Comparing two shapes by bounds, starting from 4 electrons in 4 orbitals of carbonyl selenide with its O–C–Se angle at 180°

Carbonyl selenide (COSe, SMILES O=C=[Se]), with its O–C–Se angle set to 180°. Bond lengths in Å: O–C 1.15; C–Se 1.67. We keep 4 electrons in 4 localized RHF/def2-SVP orbitals, and freeze the other 44. Filled in the mean field: 1 = σ(C–Se), 2 = π(O–C). Empty: 3 = π*(O–C–Se), 4 = σ*(C–Se).
H = Σ h_pq E_pq + ½ Σ (pq|rs) (E_pq E_rs − δ_qr E_ps), where E_pq = a†_p↑ a_q↑ + a†_p↓ a_q↓. It is defined by these rounded integrals, in millihartree, with h_pq = h_qp and (pq|rs) = (qp|rs) = (rs|pq). Any others are small, and are set to zero.
h11 = −2289, h22 = −1957, h33 = −1551, h44 = −1084, h14 = −235, h23 = 40
(11|11) = 678, (11|22) = 336, (11|33) = 462, (11|44) = 523, (22|22) = 655, (22|33) = 478, (22|44) = 277, (33|33) = 499, (33|44) = 388, (44|44) = 474
(12|12) = 8, (13|13) = 37, (14|14) = 108, (23|23) = 121, (24|24) = 4, (34|34) = 26
(11|14) = 98, (11|23) = −87, (22|14) = 70, (22|23) = 119, (33|14) = 97, (33|23) = −20, (44|14) = 41, (44|23) = −69
(12|13) = −16, (12|24) = 5, (12|34) = −12, (13|24) = −11, (13|34) = 26, (14|23) = −28, (24|34) = −9

H′ is for the same electrons at another shape. Carbonyl selenide (COSe, SMILES O=C=[Se]), with its O–C–Se angle set to 120°. Bond lengths in Å: O–C 1.15; C–Se 1.67. The orbitals are named as before.
H′ has the same form, plus the constant −17 for the change in the energy of the nuclei and frozen electrons:
h11 = −2201, h22 = −1986, h33 = −1559, h44 = −1101, h14 = −218, h23 = 25
(11|11) = 651, (11|22) = 342, (11|33) = 465, (11|44) = 487, (22|22) = 664, (22|33) = 472, (22|44) = 278, (33|33) = 497, (33|44) = 374, (44|44) = 450
(12|12) = 9, (13|13) = 43, (14|14) = 103, (23|23) = 115, (24|24) = 4, (34|34) = 24
(11|14) = 102, (11|23) = −82, (22|14) = 60, (22|23) = 121, (33|14) = 93, (33|23) = −23, (44|14) = 24, (44|23) = −57
(12|13) = −18, (12|24) = 5, (12|34) = −13, (13|24) = −11, (13|34) = 28, (14|23) = −28, (24|34) = −9

What does the change of shape cost in the lowest singlet level? Bound it from both sides. The answer is for these Hamiltonians, not the real molecule. The exact low levels and their states were computed first, by diagonalization. No proof relies on them, but they were used to pose the problem, and help to choose where to start, which bounds to try or keep and when to stop. A ket such as |2ud0⟩ is the normalized, spin-adapted configuration with those occupations n1, n2, …, where u and d are single electrons that raise and lower the running spin by ½ (Condon–Shortley phases, creators in orbital order). Numbers are shown rounded, so 0.00 need not be exactly zero, and bounds are rounded outwards. Any number whose inputs aren't all shown comes from unrounded values, and a list of the lowest or largest may stop within a tie.

Setting up
E₁ ≤ E₂ ≤ … are the levels of H on the 20 singlet configurations of 4 electrons.
Measure energies from ⟨2200|H|2200⟩ = 2h11 + 2h22 + (11|11) + (22|22) + 4(11|22) − 2(12|12) = −2·2289 − 2·1957 + 678 + 655 + 4·336 − 2·8 = −5831. The mean field of |2200⟩, F_pq = h_pq + Σ_r n_r [(pq|rr) − ½(pr|rq)], has F11 = −947, F22 = −638, F33 = 171 and F44 = 404, with the rest at most 2 in size.
The lowest diagonal energies:
  |2200⟩ at 0
  ⟨2ud0|H|2ud0⟩ = F33 − F22 − (22|33) + 2(23|23) = 171 + 638 − 478 + 2·121 = 573 (π → π*)
  ⟨u2d0|H|u2d0⟩ = F33 − F11 − (11|33) + 2(13|13) = 171 + 947 − 462 + 2·37 = 730 (σ → π*)
  |2u0d⟩ at 773
E′₁ ≤ E′₂ ≤ … are the levels of H′ on the 20 singlet configurations of 4 electrons. In the working for a level of H′, every H and integral refers to H′. The mean field of |2200⟩ in H′ has F11 = −875, F22 = −647, F33 = 157 and F44 = 322, with the rest at most 1 in size.
The lowest diagonal energies:
  |2200⟩ at 105
  ⟨2ud0|H′|2ud0⟩ = 105 + F33 − F22 − (22|33) + 2(23|23) = 105 + 157 + 647 − 472 + 2·115 = 667 (π → π*)
  ⟨u2d0|H′|u2d0⟩ = 105 + F33 − F11 − (11|33) + 2(13|13) = 105 + 157 + 875 − 465 + 2·43 = 758 (σ → π*)

Second-order estimates
A configuration with coupling r that lies Δ higher should lower a state by the gain √(Δ²/4 + r²) − Δ/2 ≈ r²/Δ. Summed gains give estimates but prove nothing:
  E₁ from |2200⟩: 0 − 13.1 for |2020⟩ (r = 121, Δ = 1102) − 5.9 for |0202⟩ (r = 108, Δ = 1978) − 1.2 for |udud⟩ (r = 39, Δ = 1313) − 1.4 for the rest = −22
  E′₁ from |2200⟩: 105 − 12 for |2020⟩ (r = 115, Δ = 1111) − 6.0 for |0202⟩ (r = 103, Δ = 1753) − 1.3 for |udud⟩ (r = 39, Δ = 1180.5) − 1.9 for the rest = 84

A lower bound on E′₂
Bounds on E′₂, E′₃, E′₄ and E′₅ were sought with 224 choices of the squares to drop, and the one below was picked for a wide gap, favouring fewer states to follow. For any occupations ν, put ρ_pp = n_p − ν_p and, for p < q, ρ_pq = E_pq + E_qp. With a and b running over these pairs, H = c + Σ u_a ρ_a + W, where W = ½ Σ (a|b) ρ_a ρ_b and u_pq = h_pq + Σ_r [ν_r (pq|rr) − ½(pr|rq)]. Any part of W with a positive definite matrix is a sum of squares and can be dropped, as in Onsager's argument.
Take ν from |2200⟩, so that u_pq = F_pq + ½ Σ_r (ν_r − 1)(pr|rq):
  u11 = −875 + ½(651 + 9 − 43 − 103) = −618
  u22 = −647 + ½(9 + 664 − 115 − 4) = −370
  u33 = 157 + ½(43 + 115 − 497 − 24) = −24.5
  u44 = 322 + ½(103 + 4 − 24 − 450) = 138.5
  u14 = −1 + ½(102 + 5 − 28 − 24) = 26.5
  u23 = 0 + ½(−18 + 121 + 23 + 9) = 67.5
There W has the mean ½ Σ (pq|pq)⟨ρ_pq²⟩ = 43 + 103 + 115 + 4 = 265, so c = −160.
To keep more, split the orbitals into pieces, and keep back from W some squares within single pieces. Borrow ½ε ρ_pq² for each pair across pieces, with ε the least whole number that makes the rest positive definite given Σ ρ_pp = 0. For such a pair u ρ_pq − ½ε ρ_pq² ≥ −(|u| + ε) m, where m can be n_p + n_q, 2 or 4 − n_p − n_q, and we take these for ν_p + ν_q below, at and above 2. What remains is a sum of independent pieces, whose levels add.
The pieces are (1,4) and (2,3).
Keeping 25(ρ14 − 0.4(ρ44 − ρ11))² + 25(ρ23 − 0.6(ρ33 − ρ22))² − 25(ρ11 + ρ44)², an exact check allows ε = 0. The pairs across pieces take c to −160 and the u_pp to −618, −370, −24.5 and 138.5. Each piece's levels, for 0, 1, 2, … electrons:
  (1,4): 1152; 622, 1411; singlets 48, 870, 1632 and triplet 772.5; 142, 931; 193
  (2,3): 776; 404, 822; singlets 40, 486, 890 and triplet 381.5; 9, 427; −13
The lowest sums that can be a singlet:
  nothing excited: −160 + 48.3 + 40.2 = −71.5
  the second singlet of (2,3): −160 + 48.3 + 486.3 = 374.6
  three electrons in (1,4) and one electron in (2,3): −160 + 142.27 + 403.87 = 386.1
So E′₁ ≥ −72 and E′₂ ≥ 374.

A trial state for E′₁
Let ψ be the normalized lowest state in a trial space of selected configurations, with the mean μ (an upper bound), the residual r = (H − μ)ψ and the variance σ² = |r|². Select |2200⟩. Then μ = 105.0 and σ² = 28100. If the first level is E and the second is at least β > μ, then ⟨(H − E)(H − β)⟩ ≥ 0 gives Temple's bound E ≥ μ − σ²/(β − μ), whose last term is the loss. With β = 374, E′₁ ≥ 105.0 − 28100/269 = 0.

A lower bound on E₂
Bounds on E₂, E₃, E₄ and E₅ were sought with 318 choices of the squares to drop, and the one below was picked for a wide gap, favouring fewer states to follow.
Take ν from |2200⟩, so that u_pq = F_pq + ½ Σ_r (ν_r − 1)(pr|rq):
  u11 = −947 + ½(678 + 8 − 37 − 108) = −676.5
  u22 = −638 + ½(8 + 655 − 121 − 4) = −369
  u33 = 171 + ½(37 + 121 − 499 − 26) = −12.5
  u44 = 404 + ½(108 + 4 − 26 − 474) = 210
  u23 = 1 + ½(−16 + 119 + 20 + 9) = 67
  u14 = 16
There W has the mean ½ Σ (pq|pq)⟨ρ_pq²⟩ = 37 + 108 + 121 + 4 = 270, so c = −270.
The pieces are (1,4) and (2,3).
Keeping 30(ρ14 − 0.3(ρ44 − ρ11))² + 30(ρ23 − 0.6(ρ33 − ρ22))² − 75(ρ11 + ρ44)², an exact check allows ε = 0. The pairs across pieces take c to −270 and the u_pp to −676.5, −369, −12.5 and 210. Each piece's levels, for 0, 1, 2, … electrons:
  (1,4): 1064; 634, 1543; singlets 58, 1014, 1882 and triplet 897; 167, 1076; 131
  (2,3): 781; 410, 853; singlets 51, 518, 957 and triplet 400; 28, 471; 18
The lowest sums that can be a singlet:
  nothing excited: −270 + 58 + 51.1 = −160.9
  the second singlet of (2,3): −270 + 58.02 + 517.64 = 305.7
  three electrons in (1,4) and one electron in (2,3): −270 + 167 + 410 = 307.0
So E₁ ≥ −161 and E₂ ≥ 305.

A trial state for E₁
Select |2200⟩. Then μ = 0.0 and σ² = 30100. With β = 305, E₁ ≥ 0.0 − 30100/305 = −99. From here, aim for a window of at most 1 on E′₁ − E₁.

Now E′₁ − E₁ lies in [0, 204], whose width has 105 from E′₁ and 99 from E₁.

Improving the trial state for E′₁
Each addition cancels its share of σ², but brings new residuals.
Candidates to add:
  |2020⟩ (π² → π*²): r = 115, Δ = 1111, gain 12, share 47%
  |udud⟩: r = 39, Δ = 1180.5, gain 1.3, share 5%
  |0220⟩: r = 43, Δ = 1438, gain 1.3, share 7%
  |0202⟩ (σ² → σ*²): r = 103, Δ = 1753, gain 6.0, share 38%
This step's goal is to bring the window on E′₁ below 0.46. Steps of up to four configurations were tried, but the best of each size falls short of that, so settle for a smaller one. Add |2020⟩ and |0202⟩, the best two of these for the window. Then μ = 87.3 and σ² = 4360. So E′₁ ≥ 87.3 − 4360/286.7 = 72.0.

Now E′₁ − E₁ lies in [72, 186.3], whose width has 15.3 from E′₁ and 99 from E₁.

Improving the trial state for E₁
Candidates to add:
  |2020⟩ (π² → π*²): r = 121, Δ = 1102, gain 13, share 49%
  |udud⟩: r = 39, Δ = 1313, gain 1.2, share 5%
  |0220⟩: r = 37, Δ = 1639, gain 0.83, share 5%
  |0202⟩ (σ² → σ*²): r = 108, Δ = 1978, gain 5.9, share 39%
This step's goal is to bring the window on E₁ below 0.46. Steps of up to four configurations were tried, but the best of each size falls short of that, so settle for a smaller one. Add |2020⟩ and |0202⟩, the best two of these for the window. Then μ = −18.9 and σ² = 3950. So E₁ ≥ −18.9 − 3953/324 = −31.2.

Now E′₁ − E₁ lies in [90.9, 118.5], whose width has 15.3 from E′₁ and 12.3 from E₁.

Improving the trial state for E′₁
Candidates to add:
  |2ud0⟩: r = 0.101·204 = 20.6, Δ = 580, gain 0.73, share 10%
  |uudd⟩ (σ π → π* σ*): r = −0.993·29.4 + 0.101·48.5 + 0.058·48 = −21.5, Δ = 1397, gain 0.33, share 11%
  |udud⟩: r = 0.993·39 − 0.10·2 − 0.058·2 = 38.4, Δ = 1198, gain 1.2, share 34%
  |0220⟩ (σ² → π*²): r = 0.993·43 − 0.058·24 − 0.10·9 = 40, Δ = 1456, gain 1.1, share 37%
This step's goal is to bring the window on E′₁ below 0.46. Steps of up to five configurations, from a longer list, were tried, but the best of each size falls short of that, so settle for a smaller one. Add |2ud0⟩, |udud⟩ and |0220⟩, the best three of these for the window. Then μ = 84.10 and σ² = 863. So E′₁ ≥ 84.104 − 863/290 = 81.12. Choosing by share gives μ = 84.70, σ² = 971, E′₁ ≥ 81.34.

Now E′₁ − E₁ lies in [100.02, 115.31], whose width has 2.99 from E′₁ and 12.3 from E₁.

Improving the trial state for E₁
Candidates to add:
  |2ud0⟩: r = 0.107·195 + 0.993·1.4 = 22.3, Δ = 592, gain 0.84, share 13%
  |uudd⟩ (σ π → π* σ*): r = −0.993·29.4 + 0.107·48.5 + 0.054·48 = −21.4, Δ = 1534, gain 0.30, share 12%
  |udud⟩: r = 0.993·39 − 0.11·4 − 0.054·4 = 38, Δ = 1332, gain 1.1, share 37%
  |0220⟩ (σ² → π*²): r = 0.993·37 − 0.054·26 − 0.11·8 = 34.5, Δ = 1658, gain 0.72, share 30%
  |0022⟩ (σ² π² → π*² σ*²): r = −0.11·108 − 0.054·121 = −18, Δ = 3053, gain 0.11, share 8%
This step's goal is to bring the window on E₁ below 0.46. Steps of up to five configurations were tried, but the best of each size falls short of that, so settle for a smaller one. Add all but |uudd⟩, the best four of these for the window. Then μ = −21.77 and σ² = 432. So E₁ ≥ −21.77 − 432/327 = −23.10. Choosing by gain gives μ = −21.8278, σ² = 553, E₁ ≥ −23.52.

Now E′₁ − E₁ lies in [102.89, 107.21], whose width has 2.99 from E′₁ and 1.33 from E₁.

Improving the trial state for E′₁
The largest |r| are 19 on |0022⟩, 17 on |uudd⟩ and 9.8 on |0ud2⟩. This step's goal is to bring the window on E′₁ below 0.46. Of the cuts on |r| that were tried (10 and 5), take the highest that meets the goal. Add all above 10, and then any whose new residuals are above it, which takes the trial space from six to 10 configurations. Then μ = 83.644 and σ² = 53.8. So E′₁ ≥ 83.644 − 53.8/290 = 83.458.

Now E′₁ − E₁ lies in [105.228, 106.744], whose width has 0.186 from E′₁ and 1.33 from E₁.

Improving the trial state for E₁
The largest |r| are 17 on |uudd⟩, 9.5 on |0ud2⟩ and 6.4 on |u02d⟩. Add all above 10, which takes the trial space from seven to eight configurations. Then μ = −21.96 and σ² = 174. So E₁ ≥ −21.961 − 174/327 = −22.50.

Result
E′₁ lies in [83.458, 83.644] and E₁ lies in [−22.5, −21.96]. So the change in energy, E′₁ − E₁, is between 83.458 + 21.96 = 105.418 and 83.644 + 22.5 = 106.144, or in [276.7, 278.7] kJ/mol. Diagonalization gives E′₁ − E₁ = 105.632 (computed). The trial means for E′₁ and E₁ are 0.0561 and 0.0835 too high, so their difference is off by 0.027. Separate bounds can't use that cancellation, and their widths add up to 0.726.